The 0–0 Franck–Condon factor for ⁷⁵As¹H → ⁷⁵As¹H⁺

In the photoionization of ⁷⁵As¹H, each electronic state has a vibrational Hamiltonian H = −B d²/dρ² + V on ρ = r/rₑ > 0, where r is the bond length and z = 1 − 1/ρ. In cm⁻¹, for the reduced mass 0.99445 u, without rotation or electron spin:

⁷⁵As¹H (³Σ⁻): rₑ = 1.535 Å, B = 7.194, V = 162200z² − 63000z³ − 165000z⁴ − 157000z⁵ + 770000z⁶, fitted to CCSD(T)/def2-TZVPP energies from 1.22 to 2.18 Å.
⁷⁵As¹H⁺ (²Π): rₑ = 1.534 Å, B = 7.204, V = 169100z² − 57000z³ − 176000z⁴ − 192000z⁵ + 800000z⁶, fitted to CCSD(T)/def2-TZVPP energies from 1.22 to 2.19 Å.

Outside those ranges each V is only made to keep a single well. These rounded numbers define the problem. Use energy bounds to enclose q, the squared overlap in r of the two exact ground states. All claims are about this model, not about experiment.

Bounds, including any figure marked "at least", are rounded outwards (lower ones down, upper ones up), with Eckart's ε − L and α rounded up, and β − L down. Percentages, ratios and ⟨V⟩ (as ε less the kinetic energy) come from the printed numbers, but ε − L for several functions does not.

If a trial state has energy ε, and L ≤ E₀ and ε < β ≤ E₁, then Eckart's inequality limits its angle α from the ground state: sin²α ≤ (ε − L)/(β − L), in radians. A better L is Temple's, ε − σ²/(β − ε), where σ² is the energy variance. Kratzer's potential D(z − η)² supplies a first L, and β, through its levels D(1 − η)²(1 − g/n²), with g = D/B and n = v + ½ + √(g + ¼).

For ⁷⁵As¹H, V ≥ 117400z² (g = 16319) gives L = 915, and V ≥ 117000z² gives β = 2706. The state ρ^149.3 exp(−148ρ) has kinetic energy 7.194·148²/297.6 = 529.494 and ⟨V⟩ ≈ 540.055, so ε ≤ 1069.549. Then sin²α ≤ 155/1791, and α ≤ 0.299. Its energy variance is 1004, so Temple's bound is L = 1068.934, which gives sin²α ≤ 0.615/1637 and α ≤ 0.0194. On a grid, uncertified, α = 0.0052.

For ⁷⁵As¹H⁺, V ≥ 122400z² (g = 16991) gives L = 935, and V ≥ 122000z² gives β = 2766. The state ρ^152.26 exp(−151ρ) has kinetic energy 7.204·151²/303.52 = 541.178 and ⟨V⟩ ≈ 552.067, so ε ≤ 1093.245. Then sin²α ≤ 159/1831, and α ≤ 0.300. Its energy variance is 813.9, so Temple's bound is L = 1092.757, which gives sin²α ≤ 0.488/1673 and α ≤ 0.0171. On a grid, uncertified, α = 0.0046.

In r the trial states decay as exp(−96.41694r) and exp(−98.43546r), and peak at 1.5485 and 1.5468 Å. With I(n, k) = Γ(n)/kⁿ their overlap is

I(302.56, 194.8524)/√(I(299.6, 192.83388)·I(305.52, 196.87092)) ≈ 0.99993 ≈ cos 0.01218.

Angles between states obey the triangle inequality, so with Temple's bounds the exact states are 0.01218 ± 0.0365 apart, and 0.9976 ≤ q ≤ 1.0000. The table's later rows mix in neighbouring powers of ρ, equally on both sides, and θ is the angle between the two trial states.

functions | L from | ε − L of ⁷⁵As¹H | α of ⁷⁵As¹H | ε − L of ⁷⁵As¹H⁺ | α of ⁷⁵As¹H⁺ | θ | q | width/0.9998529 | time
1 | Kratzer | 155 | 0.299 | 159 | 0.300 | 0.0122 | [0.67, 1.00] | 33% | –
1 | Temple | 0.615 | 0.0194 | 0.488 | 0.0171 | 0.01218 | [0.9976, 1.0000] | 0.24% | 8 ms
3 | Temple | 0.602 | 0.0192 | 0.471 | 0.0168 | 0.01217 | [0.9976, 1.0000] | 0.24% | 9 ms
5 | Temple | 0.00198 | 0.00111 | 0.00240 | 0.00120 | 0.012183 | [0.99978, 0.99991] | 0.013% | 10 ms
7 | Temple | 0.000132 | 0.000285 | 0.000109 | 0.000256 | 0.0121822 | [0.999838, 0.999865] | 0.0027% | 20 ms
9 | Temple | 1.28×10⁻⁶ | 2.80×10⁻⁵ | 1.07×10⁻⁶ | 2.53×10⁻⁵ | 0.01218219 | [0.9998503, 0.9998529] | 0.00026% | 30 ms

Three functions gain almost nothing over one. From 1 to 9 functions the sum of Temple's two gaps shrinks 470000-fold, but that of the angles, which go as their square roots, only 680-fold. In the last row ⁷⁵As¹H contributes 53% of the total. Harmonic states exp(−a(r − rₑ)²/2), with a₁ = 63.7270 and a₂ = 65.1080 Å⁻² and centres 0.001 Å apart, would give q = [2√(a₁a₂)/(a₁ + a₂)]·exp(−0.001²a₁a₂/(a₁ + a₂)) ≈ 0.9999103, too high by at least 5.7×10⁻⁵. Since q > ½, no other level of ⁷⁵As¹H⁺ can take a larger share than v = 0. The nine functions put the zero-point energies in [1069.3878, 1069.3879] and [1093.1169, 1093.1170], so it changes by an amount in [23.72900, 23.72920] cm⁻¹.

Gaps and ratios use the printed bounds unless stated. Intermediate decimals and uncertified values are each rounded from full precision.